Blume–Emery–Griffiths model on the compressed body-centred tetragonal lattice, with J₁, J₂, K₁ and D

The infinite compressed body-centred tetragonal lattice consists of the integer points (x, y, z) with all three coordinates even or all odd, with metric R² = 2x² + 2y² + z². Each site has a spin S = 0 or ±1, and H = Σ J SᵢSⱼ + Σ K Sᵢ²Sⱼ² + Σ D Sᵢ², counting each pair once, with couplings labelled by symmetry class.

class | R² | example | pairs per site
1 | 4 | (0,0,0) to (0,0,2) | 1
2 | 5 | (0,0,0) to (1,1,1) | 4

Bound the ground-state energy per site, E₀, for (J₁, J₂, K₁, D) = (4, −3, 4, 1), (4, 2, 1, 6), (4, 1, 4, 1) and (−3, 1, 1, 1).

With spatial averages Q = ⟨S²⟩, C = ⟨SᵢSⱼ⟩ and X = ⟨Sᵢ²Sⱼ²⟩, the energy per site is E = J₁C₁ + 4J₂C₂ + K₁X₁ + DQ. An inequality that holds in every state of a small cluster can be averaged over all the cluster's symmetry images. That makes it a linear constraint on these moments in any configuration, periodic or not. Below, a, b, c, … are the values on a cluster's sites, in order, and brackets give the classes of their pairs. Each step adds a constraint that the last optimum violates, and minimizes E again. The steps were picked from a wider search, with the final certificate known.

For (4, −3, 4, 1), E = Q + 4C₁ − 12C₂ + 4X₁. Term by term, E ≥ −16 at the moments (Q, C₁, C₂, X₁) = (0, −1, 1, 0).
On the pair a (0,0,0), b (1,1,1) [in class 2], the integer N = b−a has ⟨N⟩ = 0 and ⟨N²⟩ = 2Q − 2C₂, so N(N−1) ≥ 0 gives L₁ = Q − C₂ ≥ 0. It was −1 at the last optimum; now linear programming gives E ≥ −15 at (1, −1, 1, 0).
On (0,0,0), (0,0,2) [in class 1], ab + a²b² ≥ 0 in all 3² states, so L₂ = C₁ + X₁ ≥ 0. It was −1; now E ≥ −11 at (1, −1, 1, 1).
On the triangle a (0,0,0), b (1,1,1), c (0,0,2) [ac in class 1; ab, bc in 2], (a−2b+c)(a−2b+c−1) ≥ 0 gives L₃ = 3Q + C₁ − 4C₂ ≥ 0. It was −2; now E ≥ −8 at (1, 0, 3/4, 0).
On the sites of L₂, −a² − b² + a²b² ≥ −1 in all 3² states, so L₄ = 1 − 2Q + X₁ ≥ 0. It was −1; now E ≥ −5 at (1, −1, 1/2, 1).
On the sites of L₃, a² + c² − ab + ac − bc − a²c² ≥ 0 in all 3³ states, so L₅ = 2Q + C₁ − 2C₂ − X₁ ≥ 0. It was −1; now E ≥ −21/5 at (3/5, −1/5, 2/5, 1/5).
On the sites of L₃, 2b² − 2ab + ac − 2bc + a²c² ≥ 0 in all 3³ states, so L₆ = 2Q + C₁ − 4C₂ + X₁ ≥ 0. It was −2/5; now E ≥ −10/3 at (2/3, −1/3, 1/3, 1/3).
The certificate is E + 10/3 = (1/6)L₂ + (10/3)L₄ + (5/3)L₅ + (13/6)L₆, in which no term is negative. From above, a search of periodic cells suggests S = −1 where z ≡ 0, 1 mod 6; S = +1 for 3, 4; otherwise S = 0 (6-site cell). Per cell SᵢSⱼ sums to −2 over 6 and 8 over 24 pairs, which matches the optimum, so E₀ = −10/3.
Relative to the ordering energy (a uniformly random configuration’s energy minus this one’s), 22/9 + 10/3 = 52/9, the gap went 219%, 202%, 133%, 81%, 29%, 15%, 0, and dropping one constraint reopens it to 2.9% (L₂), 29% (L₄), 29% (L₅) or 15% (L₆). For general couplings the multipliers are (4J₁ + 8J₂ + 2K₁ + D)/6 on L₂, (J₁ − 4J₂ − K₁ − 2D)/3 on L₄, (2J₁ − 2J₂ − 2K₁ − D)/3 on L₅ and (2K₁ + D − 2J₁ − 4J₂)/6 on L₆. Varying D alone, the proof holds for 0 ≤ D ≤ 6. Below 0 the structure is beaten by S = +1 everywhere, with moments (1, 1, 1, 1). Above 6 it is beaten by S = 0 everywhere, with moments (0, 0, 0, 0).

For (4, 2, 1, 6), E = 6Q + 4C₁ + 8C₂ + X₁. With L₁ to L₆, E ≥ −11 at (0, −1, −1, 1).
On the sites of L₁, a² + b² + 2ab ≥ 0 in all 3² states, so L₇ = Q + C₂ ≥ 0. It was −1; now E ≥ −5 at (1, −1, −1, 1).
On the sites of L₃, a² + c² + ab + ac + bc − a²c² ≥ 0 in all 3³ states, so L₈ = 2Q + C₁ + 2C₂ − X₁ ≥ 0. It was −2; now E ≥ −1 at (1/2, 0, −1/2, 0).
On the sites of L₃, 2b² + 2ab + ac + 2bc + a²c² ≥ 0 in all 3³ states, so L₉ = 2Q + C₁ + 4C₂ + X₁ ≥ 0. It was −1; now E ≥ 0 at (0, 0, 0, 0).
The certificate is E = L₂ + (1/4)L₅ + (5/4)L₈ + (3/2)L₉. Take S = 0 everywhere. Per cell SᵢSⱼ sums to 0 over 1 and 0 over 4 pairs, which matches the optimum, so E₀ = 0.
Relative to the ordering energy, 40/9, the gap went 248%, 113%, 23%, 0, and dropping one constraint reopens it to 23% (L₂), 38% (L₈) or 23% (L₉). Dropping just L₅ costs nothing. As X₁ = (1/4)L₅ − (3/4)L₈ + (1/2)L₉, and X₁ ≥ 0 always, any configuration within ε of E₀ has 0 ≤ X₁ ≤ ε.

For (4, 1, 4, 1), E = Q + 4C₁ + 4C₂ + 4X₁. With L₁ to L₉, E ≥ −2/3 at (2/3, −1/3, −1/3, 1/3).
The certificate is E + 2/3 = (17/6)L₂ + (2/3)L₄ + (1/3)L₈ + (5/6)L₉. Take S = −1 where z ≡ 0 mod 3; S = +1 for 2; otherwise S = 0 (3-site cell). Per cell SᵢSⱼ sums to −1 over 3 and −4 over 12 pairs, which matches the optimum, so E₀ = −2/3.
Relative to the ordering energy, 22/9 + 2/3 = 28/9, dropping one constraint reopens the gap to 91% (L₂), 11% (L₄), 11% (L₈) or 27% (L₉). For general couplings the multipliers are (4J₁ − 8J₂ + 2K₁ + D)/6 on L₂, (J₁ + 4J₂ − K₁ − 2D)/3 on L₄, (2J₁ + 2J₂ − 2K₁ − D)/3 on L₈ and (4J₂ + 2K₁ + D − 2J₁)/6 on L₉. Varying J₂ alone, the proof holds for 1/2 ≤ J₂ ≤ 25/8. Below 1/2 the structure is beaten by S = 0 everywhere, with moments (0, 0, 0, 0). Above 25/8 it is beaten by S = −1 where x ≡ 0 mod 2; otherwise S = +1 (2-site cell), with moments (1, 1, −1, 1).

For (−3, 1, 1, 1), E = Q − 3C₁ + 4C₂ + X₁. With L₁ to L₉, E ≥ −5 at (1, 1, −1, 1).
The certificate is E + 5 = L₄ + 3L₇ + 3(1 − C₁) + (1 + C₂). Take S = −1 where x ≡ 0 mod 2; otherwise S = +1 (2-site cell). Per cell SᵢSⱼ sums to 2 over 2 and −8 over 8 pairs, which matches the optimum, so E₀ = −5.
The simpler choice of S = 0 everywhere has moments (0, 0, 0, 0), so the certificate's nonzero terms are L₄ = 1, 1 − C₁ = 1 and 1 + C₂ = 1, and it lies 1 + 3·1 + 1 = 5 above the lower bound.

The searches whose results were kept took 0.3 s.